Branching on symmetry in a 2-RDM bound: 4 electrons in 7 orbitals of the singlet [C]=CO

The singlet C₂H₂O (SMILES [C]=CO, with its heavy atoms numbered from the left). It lies in the xy plane. Bond lengths in Å: C1–C2 1.28. We keep 4 electrons in 7 localized RHF/def2-SVP orbitals, and freeze the other 18. Filled in the mean field: 1 = sp(C1), 2 = πz(C1–C2). Empty: 3 = p(C1), 4 = πz*(C1–C2), 5 = outer sp(C1), 6 = outer πz(C1–C2), 7 = outer hybrid(C1) + hybrid(C2). Outer orbitals lie beyond the valence shells.

H = Σ h_pq E_pq + ½ Σ (pq|rs)(E_pq E_rs − δ_qr E_ps), where E_pq = a_p†a_q + b_p†b_q, and a and b annihilate up and down electrons. Our bounds are for this finite model, defined by these rounded integrals, with h_pq = h_qp, (pq|rs) = (qp|rs) = (rs|pq) and all others zero. Repulsion integrals under 10 were replaced by their mean field. All energies are in millihartree.
h11 = −1874, h22 = −1677, h33 = −1641, h44 = −1343, h55 = −890, h66 = −821, h77 = −365, h13 = −20, h15 = 296, h17 = 4, h24 = −209, h26 = 240, h35 = 13, h37 = −18, h46 = 144, h57 = −95
(11|11) = 623, (11|22) = 398, (11|33) = 541, (11|44) = 430, (11|55) = 502, (11|66) = 416, (11|77) = 462, (22|22) = 477, (22|33) = 439, (22|44) = 474, (22|55) = 335, (22|66) = 389, (22|77) = 461, (33|33) = 600, (33|44) = 456, (33|55) = 438, (33|66) = 420, (33|77) = 484, (44|44) = 501, (44|55) = 358, (44|66) = 395, (44|77) = 458, (55|55) = 441, (55|66) = 365, (55|77) = 380, (66|66) = 387, (66|77) = 405, (77|77) = 494
(12|12) = 32, (13|13) = 84, (14|14) = 53, (15|15) = 106, (16|16) = 20, (17|17) = 35, (23|23) = 15, (24|24) = 132, (25|25) = 11, (26|26) = 57, (27|27) = 67, (34|34) = 18, (35|35) = 21, (36|36) = 11, (37|37) = 25, (45|45) = 17, (46|46) = 62, (47|47) = 36, (56|56) = 52, (57|57) = 10, (67|67) = 16
(11|15) = −151, (11|17) = −30, (11|24) = 124, (11|26) = −79, (11|46) = −89, (22|13) = 10, (22|15) = −72, (22|17) = 27, (22|26) = −82, (22|46) = −30, (33|13) = 10, (33|15) = −129, (33|24) = 91, (33|26) = −97, (33|37) = −17, (33|46) = −87, (44|15) = −92, (44|17) = 22, (44|26) = −98, (44|46) = −37, (55|15) = −101, (55|17) = −20, (55|24) = 95, (55|26) = −53, (55|46) = −64, (66|15) = −75, (66|17) = 17, (66|24) = 61, (66|26) = −58, (66|46) = −53, (77|15) = −93, (77|17) = 23, (77|24) = 53, (77|26) = −79, (77|46) = −58
(12|14) = 38, (12|27) = 28, (12|45) = −13, (12|47) = 26, (12|56) = 34, (13|35) = −15, (13|37) = −28, (14|16) = −11, (14|27) = 42, (14|45) = −18, (14|47) = 27, (14|56) = 44, (15|24) = −49, (15|26) = 49, (15|46) = 57, (16|25) = 14, (16|45) = 17, (16|67) = 11, (23|34) = 13, (24|26) = −11, (24|46) = −70, (24|57) = −10, (25|45) = 12, (25|67) = 10, (26|46) = 32, (27|45) = −11, (27|47) = 21, (27|56) = 38, (45|47) = −12, (47|56) = 23

We want a narrow window on the energy E of the lowest singlet. Does symmetry help more than further positivity conditions? The variational 2-RDM (two-electron reduced density matrix) lower bound, or bootstrap, is a semidefinite program. Its unknowns are the one- and two-body moments (expectation values), and it minimizes ⟨H⟩ under conditions that the true state meets. The moments that it finds, the minimizer, need not be those of any state. They can be taken real, and averaged over spin rotations and the changes of orbitals' signs that leave H unchanged. We start with the sum rules ⟨N⟩ = 4, ⟨E_pq N⟩ = 4⟨E_pq⟩ and ⟨S²⟩ = 0, and with ⟨O†O⟩ ≥ 0 for every O that removes two electrons (the P condition), adds two (Q) or moves one (G). Our plan from the start is to branch on a symmetry. In the first step we compare that with some cheap conditions, and then we set a target for the gap. At each later step we try further conditions, going on to larger ones, up to a limit, if none gains much. We shortlist them by their results, and from that list keep the cheapest that meets the target, or else the cheapest that gains at least half as much as the best.

For orbital 1, say, n1 = E11, m1 = 2 − n1, S1 is its spin, and z1, s1 and d1 project on zero, single and double occupation. A configuration lists the number of electrons in each orbital. The upper bound comes from a trial state, here the lowest singlet eigenvector, at −4530.848. Its main configurations, with their weights rounded down, are 2200000 94.7%, 2002000 2.3%, 0220000 1.4%, 0200200 0.34%, 1101100 0.32%, 1100110 0.21%. Numbers are computed in floating point unless they are called proved. Proved bounds are rounded outwards. Unproved energies and gains can be off by 1 in their last digit, as we round them so that they add up. Working uses the printed numbers, an expectation value given without working uses the unrounded moments, and a 0 may be a small number rounded.

Step 1. P, Q and G give −4533.843, which leaves a gap of 2.995. We show a few of the moments, rounded, in units of 10⁻⁴. We mostly pick ones that differ a lot from the trial state's, or that a test below depends on.
moment | meaning | trial state | minimizer
d7 | orbital 7 doubly occupied | 5 | 9
m1m2 | holes in sp(C1) times holes in πz(C1–C2) | 101 | 361
m1n4 | holes in sp(C1) times electrons in πz*(C1–C2) | 141 | 357
m2n3 | holes in πz(C1–C2) times electrons in p(C1) | 23 | 238
n3n4 | electrons in p(C1) times electrons in πz*(C1–C2) | 16 | 222
E41² | a pair from sp(C1) to πz*(C1–C2) | −773 | −1078
E51² | a pair from sp(C1) to outer sp(C1) | −1185 | −1294
Against the trial state, the minimizer changes the terms of H that move no electrons by +4.57. Among the others, it saves most on moving a pair from sp(C1) to πz*(C1–C2) (−1.62), then a pair from sp(C1) to outer sp(C1) (−1.16), then a pair from sp(C1) to p(C1) (−1.16).
With K = n3 + n4 + n5 + n6 + n7 electrons excited, ⟨K(K − 1)⟩/⟨K⟩ would be 1 for double excitations alone. It is 1.05 in the trial state and 1.51 in the minimizer, whose excitations come in larger bunches.

To find the numbered tests, we scan thousands of simple inequalities at the minimizer, and pick a few that it breaks, favouring short ones with a large estimated gain. For contrast, we sometimes add one that it meets.

(1) The spin of πz(C1–C2) can couple to orbital 7 only while that holds one electron, and S2·S7 is −¾ in a singlet and ¼ in a triplet. So S2·S7 ≥ −¾ s7.
⟨¾ s7 + S2·S7⟩ = ¾(14) + (−14) = −3.5, which is impossible. The trial state gives 0.5.

Erdahl's T1 condition is ⟨O†O + OO†⟩ ≥ 0 for any sum O of products of three annihilators. The three-body terms cancel. T2 is like T1, but for products of a creator followed by two annihilators. Braces limit O to some orbitals. Three sets in braces give the orbitals for each of O's three factors. Doublet or quartet limits O to that spin. We can ask that a few orbitals have a positive reduced density matrix, with only the electron numbers and spins that the other orbitals can complete. Its higher moments are new unknowns, shared with any other condition on those orbitals.
A condition's cost is its number of Lagrange multipliers: one for an equation or inequality, and r(r + 1)/2 for each spin block with r rows, which makes 3724 for P, Q and G. Its least eigenvalue is that of its matrix at the current minimizer, in the moments' units, with a row for each distinct product of operators. Its gain is the rise in the bound when we add it and solve again. A density matrix has a row for each allowed state. Higher moments are chosen to make the least eigenvalue as large as possible, even where kept conditions share them.
To search for good orbitals for a type of condition, we estimate the gains of many choices, solve with up to three of the most promising, and list the best. Other candidates may just take the orbitals of a numbered test. In all we solve with 13 conditions, and list 6.
condition | cost | least eigenvalue | gain
(1) alone | 1 | – | 0.080
density matrix of {2,7} | 15 | −0.63 | 0.080
quartet T2 on {2,3,4,6}†{2,4}{3,4} | 78 | −38 | 0.386
density matrix of {2,3,4} | 91 | −5.4 | 0.409
T1 on {1,4}{2,4}{1,2,6} | 130 | −15 | 0.112
T1 on {1,2,4,6} | 220 | −25 | 0.301

Now consider symmetry. Every term of H changes the number of electrons in {2,4,6} by an even amount, so an eigenstate can be taken to have a definite parity there, which is that of the number of singly occupied orbitals.
{2,4,6} is even in the trial state, which requires four inequalities. The minimizer does worst on −s2 + s4 + s6 ≥ 0, with ⟨−s2 + s4 + s6⟩ = −86 + 26 + 28 = −32, which shows that it mixes in the other parity.

We can add the density matrix of such a set with both parities, or branch: solve once with only its even states and once with only its odd ones, and take the lower of the two bounds.
orbitals | both parities | even | odd | gain
{2,4,6} | −4533.780 | −4533.429 | −4286.585 | 0.414
As planned, we branch on {2,4,6}, which gains more than the best of the conditions above, though we put a low cap on their cost. The density matrix with both parities already gives 0.063 of that gain. Adding all of T1 instead would gain 1.011 at a cost of 6958. The odd branch is already above the trial state, so only the even one needs more work, and its gap is 2.581. We set a target of 0.5. From now on, a density matrix keeps only the states that can occur in that branch.

Step 2.
moment | meaning | trial state | minimizer
d3 | p(C1) doubly occupied | 146 | 162
d7 | orbital 7 doubly occupied | 5 | 8
m2n3 | holes in πz(C1–C2) times electrons in p(C1) | 23 | 248
n3n4 | electrons in p(C1) times electrons in πz*(C1–C2) | 16 | 241
E41² | a pair from sp(C1) to πz*(C1–C2) | −773 | −994
⟨K(K − 1)⟩/⟨K⟩ is 1.52, against 1.05 in the trial state.

The negative eigenvalues of the whole T2 matrix, over spin orbitals, add up to −2919 in those units, with most weight on products of the orbitals 3†24 (5%), 4†13 (5%), 4†23 (5%) and 4†24 (4%).

(2) An odd number of electrons in πz(C1–C2) leaves a net spin. With Y = m2 − 1 and T = S2 − 2 S3 + 2 S7, Y + 2Tz is odd, so its square is at least 1, and averaging over rotations gives 3Y² + 4T² ≥ 3.
⟨Y²⟩ = ⟨1 − m2 + 2 z2⟩ = 10000 − 633 + 2(291) = 9949
⟨T²⟩ = ⟨¾ s2 + 3 s3 + 3 s7 − 4 S2·S3 + 4 S2·S7 − 8 S3·S7⟩ = ¾(52) + 3(1) + 3(14) − 4(1) + 4(−13) − 8(0) = 28
⟨3Y² + 4T² − 3⟩ = 3(9949) + 4(28) − 30000 = −41, which is impossible. The trial state gives 19.2.

(3) X = m1 − n3 − n5, or 2 less the electrons in sp(C1), p(C1) and outer sp(C1), takes integer values, so X² ≥ X.
⟨X⟩ = ⟨m1 − n3 − n5⟩ = 513 − 326 − 146 = 41
⟨X²⟩ = ⟨m1 + n3 + n5 + 2 z1 + 2 d3 + 2 d5 − 2 m1n3 − 2 m1n5 + 2 n3n5⟩ = 513 + 326 + 146 + 2(231) + 2(162) + 2(44) − 2(651) − 2(245) + 2(0) = 67
⟨½X(X − 1)⟩ = ½(67) − ½(41) = 13, so it holds. The trial state gives 24.3.

(4) This tests the amplitude for moving a pair from p(C1) to πz*(C1–C2) with the T2 operators u = E34a2, v = E32a4 and w = E43a2, writing (u,v) for ⟨u†v + vu†⟩.
(u,u) = ⟨n4 + ½ m2n3 − ½ m2n4 − ½ n3n4 − 2 S3·S4⟩ = 589 + ½(248) − ½(1116) − ½(241) − 2(−2) = 38.5
(v,v) = ⟨n4 + ½ m2n3 − ½ m2n4 − ½ n3n4 − 2 S2·S3⟩ = 589 + ½(248) − ½(1116) − ½(241) − 2(1) = 32.5
(w,w) = ⟨n3 − ½ m2n3 + ½ m2n4 − ½ n3n4 − 2 S3·S4⟩ = 326 − ½(248) + ½(1116) − ½(241) − 2(−2) = 643.5
(u,v) = ⟨−½ n4 − ¼ m2n3 + ¼ m2n4 + ¼ n3n4 + S2·S3 − S2·S4 + S3·S4⟩ = −½(589) − ¼(248) + ¼(1116) + ¼(241) + 1 − (−16) + (−2) = −2.25
(u,w) = ⟨E43²⟩ = 177
(v,w) = ⟨−½ E43²⟩ = −½(177) = −88.5
For O = 7u − 3v − 2w, (O,O) = 49(38.5) + 9(32.5) + 4(643.5) − 42(−2.25) − 28(177) + 12(−88.5) = −1170.5, which is impossible. The trial state gives 2642.

(5) W = 3 S2·S7 − 2 S1·S7 vanishes unless orbital 7 has an unpaired electron. If only orbital 2 has one too, W ≥ −9/4, and if only 1 has, W ≥ −½. If both have, W is ¼ in the quartet and −¼ ± ½√19 in the doublets. So, rounding down, W ≥ −(5/2) s7.
⟨(5/2) s7 + 3 S2·S7 − 2 S1·S7⟩ = (5/2)(14) + 3(−13) − 2(3) = −10, which is impossible. The trial state gives 3.3. Mixing in 10/13.3 ≈ 75% of the trial state would repair it, so alone it can close at most that much of the gap.

T2′ extends T2 by letting each of its two squares add its own single annihilators, on any of the same orbitals, to O.
We solve with 17 conditions, and list 10.
condition | cost | least eigenvalue | gain
(5) alone | 1 | – | 0.044
density matrix of {2,3,7} | 80 | −0.23 | 0.080
density matrix of {2,3,4} | 80 | −6.3 | 0.561
doublet T2 on {3,4}†{2,4}{3,4} | 105 | −13 | 0.062
T2′ on {3,4}†{2}{3,4} | 115 | −12 | 0.073
(5) for every choice of orbitals | 210 | – | 0.046
(2) for every choice of orbitals | 210 | – | 0.014
T2 on {2,3,4}†{2,4}{3,4} | 276 | −37 | 0.362
quartet T2 on {2,3,4,7} | 300 | −37 | 0.495
T2 on {2,3,4} | 423 | −37 | 0.362
We keep the density matrix of {2,3,4}, and the gap falls to 2.020.

Step 3.
moment | meaning | trial state | minimizer
d3 | p(C1) doubly occupied | 146 | 156
d7 | orbital 7 doubly occupied | 5 | 10
m1m2 | holes in sp(C1) times holes in πz(C1–C2) | 101 | 187
m2n3 | holes in πz(C1–C2) times electrons in p(C1) | 23 | 84
E51² | a pair from sp(C1) to outer sp(C1) | −1185 | −1289
⟨K(K − 1)⟩/⟨K⟩ is 1.22, against 1.05 in the trial state.

The negative eigenvalues of T1 add up to −107, led by 124 (15%), 123 (15%), 113 (14%) and 115 (14%). Those of T2 add up to −1341, led by 1†24 (5%), 2†12 (4%), 1†12 (4%) and 4†14 (3%).

(6) Let T = S2 + S3 + S7, the spin of πz(C1–C2), p(C1) and orbital 7, and X = s2 − s3 − s7. If just 2 is singly occupied, X = 1 and a spin is left over, so T² ≥ ¾. Otherwise X ≤ 0. So T² ≥ ¾X.
⟨T² − ¾X⟩ = ⟨(3/2) s3 + (3/2) s7 + 2 S2·S3 + 2 S2·S7 + 2 S3·S7⟩ = (3/2)(1) + (3/2)(14) + 2(−1) + 2(−14) + 2(1) = −5.5, which is impossible. The trial state gives 1.9. So alone it can close at most 5.5/7.4 ≈ 74% of the gap.

We solve with 23 conditions, and list 10.
condition | cost | least eigenvalue | gain
(6) alone | 1 | – | 0.017
density matrix of {2,3,7} | 80 | −0.41 | 0.294
quartet T2 on {1,2,4,7} | 300 | −3.5 | 0.244
T2′ on {1,7}†{1,7}{2,4} | 336 | −3.2 | 0.195
density matrix of {1,2,4,7} | 375 | −0.62 | 0.583
T2 on {1,5,7}†{1,7}{2,4} | 378 | −3.5 | 0.203
doublet T2 on {3}†{1,3,7}{1,2,3,4,6,7} | 378 | −2.3 | 0.027
T2 on {1,2,7} | 423 | −2.6 | 0.120
quartet T2 on {1,4,5,6}†{1,4,5,6}{2,4,5,6} | 820 | −11 | 0.427
T1 on {1,2,4,5,6} | 875 | −8.0 | 0.056
The last addition has raised the gain of the density matrix of {2,3,7} from 0.080 to 0.294. We keep the density matrix of {2,3,7}, and the gap falls to 1.726.

Step 4.
moment | meaning | trial state | minimizer
m1m2 | holes in sp(C1) times holes in πz(C1–C2) | 101 | 169
m2n3 | holes in πz(C1–C2) times electrons in p(C1) | 23 | 77
n3n4 | electrons in p(C1) times electrons in πz*(C1–C2) | 16 | 53
E51² | a pair from sp(C1) to outer sp(C1) | −1185 | −1294
E62² | a pair from πz(C1–C2) to outer πz(C1–C2) | −500 | −666
Against the trial state, the minimizer changes the terms of H that move no electrons by +3.51. Among the others, it saves most on moving a pair from sp(C1) to outer sp(C1) (−1.16), then a pair from πz(C1–C2) to outer πz(C1–C2) (−0.95), then a pair from πz(C1–C2) to πz*(C1–C2) (−0.60).

The negative eigenvalues of T1 add up to −112, led by 123 (17%), 124 (14%), 113 (14%) and 115 (13%). Those of T2 add up to −1274, led by 1†24 (5%), 2†12 (5%), 1†12 (4%) and 4†14 (3%).

We solve with 20 conditions, and list 9.
condition | cost | least eigenvalue | gain
density matrices of {1,2,3}, {1,3,4} and {1,5,6} | 240 | −0.83 | 0.229
quartet T2 on {1,2,4,5} | 300 | −13 | 0.122
T2 on {1,2,3} | 423 | −2.6 | 0.043
density matrices of {1,2,4,5} and {1,4,5,6} | 750 | −1.2 | 0.691
T2′ on {1,4,5,6}†{1,2}{1,2,4} | 981 | −3.9 | 0.233
T2 on {1,2,4,5}†{2,4}{1,4,5} | 1200 | −13 | 0.146
T2′ on {1,2,4,5,6}†{1,2}{1,4,5} | 2470 | −15 | 0.334
T2 on {1,2,4,5,6,7}†{1,2}{2,4,5} | 2676 | −16 | 0.216
T1 on {1,2,3,4,5,6} | 2695 | −9.4 | 0.115
We keep the density matrices of {1,2,4,5} and {1,4,5,6}, and the gap falls to 1.035.

Step 5.
moment | meaning | trial state | minimizer
d3 | p(C1) doubly occupied | 146 | 152
m1m2 | holes in sp(C1) times holes in πz(C1–C2) | 101 | 131
m2n3 | holes in πz(C1–C2) times electrons in p(C1) | 23 | 45
S1·S3 | spin correlation of sp(C1) and p(C1) | 0 | −4
E51² | a pair from sp(C1) to outer sp(C1) | −1185 | −1236

The negative eigenvalues of T1 add up to −35, led by 123 (21%), 115 (13%), 226 (11%) and 124 (9%). Those of T2 add up to −656, led by 1†12 (4%), 3†15 (4%), 3†13 (3%) and 3†23 (3%).

(7) An odd number of electrons in sp(C1) leaves a net spin. With Y = m1 − 1 and T = S1 + 2 S3, Y + 2Tz is odd, so 3Y² + 4T² ≥ 3.
⟨Y²⟩ = ⟨1 − m1 + 2 z1⟩ = 10000 − 497 + 2(213) = 9929
⟨T²⟩ = ⟨¾ s1 + 3 s3 + 4 S1·S3⟩ = ¾(72) + 3(2) + 4(−4) = 44
⟨3Y² + 4T² − 3⟩ = 3(9929) + 4(44) − 30000 = −37, which is impossible. The trial state gives 2.5.

(8) The spin of p(C1) can't pair fully with sp(C1) and πz*(C1–C2) at once. They have spin j ≤ 1, and its product with a spin ½ is at least −(j + 1)/2. So S3·(S1 + S4) ≥ −s3.
⟨s3 + S1·S3 + S3·S4⟩ = 2 + (−4) + 0 = −2, which is impossible. The trial state gives 0.3.

We solve with 16 conditions, and list 12.
condition | cost | least eigenvalue | gain
(8) alone | 1 | – | 0.032
(7) for every choice of orbitals | 42 | – | 0.016
density matrices of {1,2,3}, {1,3,5}, {1,3,6} and {1,3,7} | 342 | −0.36 | 0.110
T2′ on {3}†{1,2,4}{1,2,3,5,7} | 819 | −1.8 | 0.065
T2′ on {1,2,4,5,6}†{1,2}{1,4,5} | 2470 | −1.1 | 0.044
doublet T2 on {1,3}†{1,2,3,5}{1,3,4,5,6,7} | 3081 | −3.7 | 0.053
all of T1 | 6958 | −5.1 | 0.078
doublet T2 on {1,2,3,4,5,6}†{1,2,3}{1,3,4,5} | 7260 | −6.5 | 0.103
T2 on {1,3,5,6}†{1,2,3,5}{3,4,5,6} | 7706 | −3.7 | 0.141
quartet T2 on {1,2,4,5,6,7}†{1,3,4,5,6,7}{2,3,4,5,6,7} | 8001 | −6.0 | 0.527
T2′ on {1,2,3,5,6} | 10455 | −5.1 | 0.107
doublet T2 on {1,2,3,5,6,7}†{1,2,3,4}{1,2,3,5,6} | 17391 | −5.0 | 0.135
The last addition has cut the gain of T2′ on {1,2,4,5,6}†{1,2}{1,4,5} from 0.334 to 0.044. We keep quartet T2 on {1,2,4,5,6,7}†{1,3,4,5,6,7}{2,3,4,5,6,7}, and the gap falls to 0.508.

Step 6.
moment | meaning | trial state | minimizer
m1 | holes in sp(C1) | 477 | 491
m1m2 | holes in sp(C1) times holes in πz(C1–C2) | 101 | 119
m2n3 | holes in πz(C1–C2) times electrons in p(C1) | 23 | 37
E31² | a pair from sp(C1) to p(C1) | −2371 | −2410
E51E42 | electrons from sp(C1) to outer sp(C1) and from πz(C1–C2) to πz*(C1–C2) | 1117 | 1153

The negative eigenvalues of T2 add up to −136, led by 3†13 (6%), 3†15 (5%), 3†23 (5%) and 3†33 (4%).

We solve with 6 conditions, and list 4.
condition | cost | least eigenvalue | gain
T2 on {1,2,3,4} | 2380 | −0.77 | 0.007
T2 on {1,3,5,6}†{1,2,3,5}{3,4,5,6} | 7706 | −0.66 | 0.008
quartet T2 | 10878 | −2.0 | 0.050
T2 on {1,2,3,4,5,6,7}†{1,2,3,4,5}{1,2,3,4,5} | 17885 | −5.9 | 0.053
We keep T2 on {1,3,5,6}†{1,2,3,5}{3,4,5,6}, and the gap falls to 0.500.

That meets the target, to these digits. Without branching, the same additions and the density matrix of {2,4,6} with both parities would leave 0.629. For comparison, the even branch would leave 1.890 with all of T1 at a cost of 6958, or 0.073 with all of T2′ at a cost of 74781.

For the conditions that we kept, the Lagrange multipliers write H as a constant plus terms with nonnegative expectation values (a sum-of-squares certificate, too long to print). Rounding them and the trial state, checking in exact arithmetic and rounding the result outwards proves that the odd branch is at least −4286.586, and that −4531.349 ≤ E ≤ −4530.848. Strictly, that window is slightly wider than the target.
Evaluating the certificate in the trial state shows where the remaining gap is, rounded so as to add up: 0.075 in P, 0.025 in Q, 0.169 in G, 0.009 in the density matrix of {2,4,6}, 0.004 in the density matrix of {2,3,4}, 0.019 in the density matrix of {2,3,7}, 0.053 in the density matrices of {1,2,4,5} and {1,4,5,6}, 0.124 in quartet T2 on {1,2,4,5,6,7}†{1,3,4,5,6,7}{2,3,4,5,6,7} and 0.022 in T2 on {1,3,5,6}†{1,2,3,5}{3,4,5,6}.